Lower bounds from spin-reflection positivity for an open chain of 6 sites in the attractive Hubbard model

The six sites have one orbital each, and the five bonds are 1–2–3–4–5–6. The Hamiltonian is H = −t Σ hᵢⱼ + U Σ nᵢ↑nᵢ↓, where hᵢⱼ = Σσ (c†ᵢσ cⱼσ + h.c.) hops along a bond. Here t = 1 and U = −2, so energies are in units of t.

E(N) is the lowest energy of this finite lattice model with N electrons. We certify E(6) and its even neighbours.

Bounds are rounded outwards (lower ones down, upper ones up), unless marked ≈. Differences and percentages come from the printed numbers.

Every multiplet of 6 electrons has a state with three of each spin. Its amplitudes form a 20×20 matrix W, indexed by the up and down occupations a and b. H acts as L(W) = TW + WT + D∘W, where T is the one-body operator for three spinless fermions, ∘ multiplies entries and D(a, b) = −2a·b. So D is minus a Gram matrix.

Replacing a Hermitian W by |W| can't raise that term and changes no other, so some lowest state has W₀ ⪰ 0 (Lieb). If W ≻ 0 and L(W) ⪰ eW, then E(6) tr(W₀W) = tr(W₀L(W)) ≥ e tr(W₀W). This matrix form of Barta's bound needs only 20×20 factorizations for 400 amplitudes. The one-electron levels are ±1.802, ±1.247 and ±0.445. W = 1 has L(W) = 2T − 6, so the lowest three give e ≈ 2×(−3.494) − 6 = −12.988. The best determinant found gives −10.04702 and a converged Lanczos vector −10.54631. Errors below are measured from the latter, as shares of the correlation energy between the two, 0.49929.

The matrix exp(−βT) is a number-projected BCS state, and multiplying its entries by exp(−gD), a Gutzwiller factor, keeps it positive. With tr W² = 1 and δ = 10⁻⁷ added to the diagonal, the largest e and the Rayleigh quotient bracket E(6) (a dash is below −100):

β | g = 0 | g = 0.05 | g = 0.1 | g = 0.2 | g = 0.3
0.3 | [−11.53, −8.8] | [−11.7, −8.6] | [−11.8, −8.4] | [−11.9, −8.0] | [−12.1, −7.7]
0.5 | [−11.02, −9.75] | [−11.13, −9.61] | [−11.24, −9.4] | [−11.45, −9.0] | [−11.7, −8.6]
0.7 | [−14.2, −10.15] | [−10.85, −10.10] | [−10.94, −10.01] | [−11.16, −9.71] | [−11.37, −9.3]
1.5 | [–, −10.22] | [−31, −10.37] | [−16.6, −10.469] | [−10.70, −10.485] | [−10.91, −10.30]
3 | [–, −10.04] | [−47, −10.24] | [−25, −10.39] | [−16.2, −10.510] | [−14.7, −10.42]
10 | [–, −9.98] | [–, −10.19] | [−57, −10.34] | [−31, −10.479] | [−23, −10.41]

The best lower bound here, at β = 1.5 and g = 0.2, errs by 31%, and the best upper bound, at β = 3 and g = 0.2, by 7.3%. The latter state's own lower bound is worse than that of W = 1. Lanczos vectors grown from W = 1 needn't be positive, so δ is tuned for their lower bounds.

steps | least eigenvalue of W | δ | E(6) ≥ | error | E(6) ≤ | error
4 | −0.01 | 0.1 | −10.86 | 63% | −10.250 | 59%
8 | 0.001 | 0.03 | −10.67 | 25% | −10.5435 | 0.56%
12 | 0.001 | 0.001 | −10.5538 | 1.5% | −10.54630 | 0.0020%

After 33 Lanczos steps, W's eigenvalues begin 0.926, 0.272, 0.183, 0.140 and 0.057. With δ = 10⁻⁷ it proves −10.54632 ≤ E(6) ≤ −10.54631, in <0.01 s. Other sectors go the same way.

N | size of W | free electrons | E(N) ≥ | E(N) ≤ | E(N) − E(N − 2)
2 | 6 | −3.604 | −4.3032 | −4.3031 | –
4 | 15 | −6.098 | −7.9678 | −7.9677 | [−3.6647, −3.6645]
6 | 20 | −6.988 | −10.5464 | −10.5463 | [−2.5787, −2.5785]
8 | 15 | −6.098 | −11.9678 | −11.9677 | [−1.4215, −1.4213]
10 | 6 | −3.604 | −12.3032 | −12.3031 | [−0.3355, −0.3353]

So at N = 6 the next pair costs 1.1570 to 1.1574 more than the last, against 1.780 for free electrons.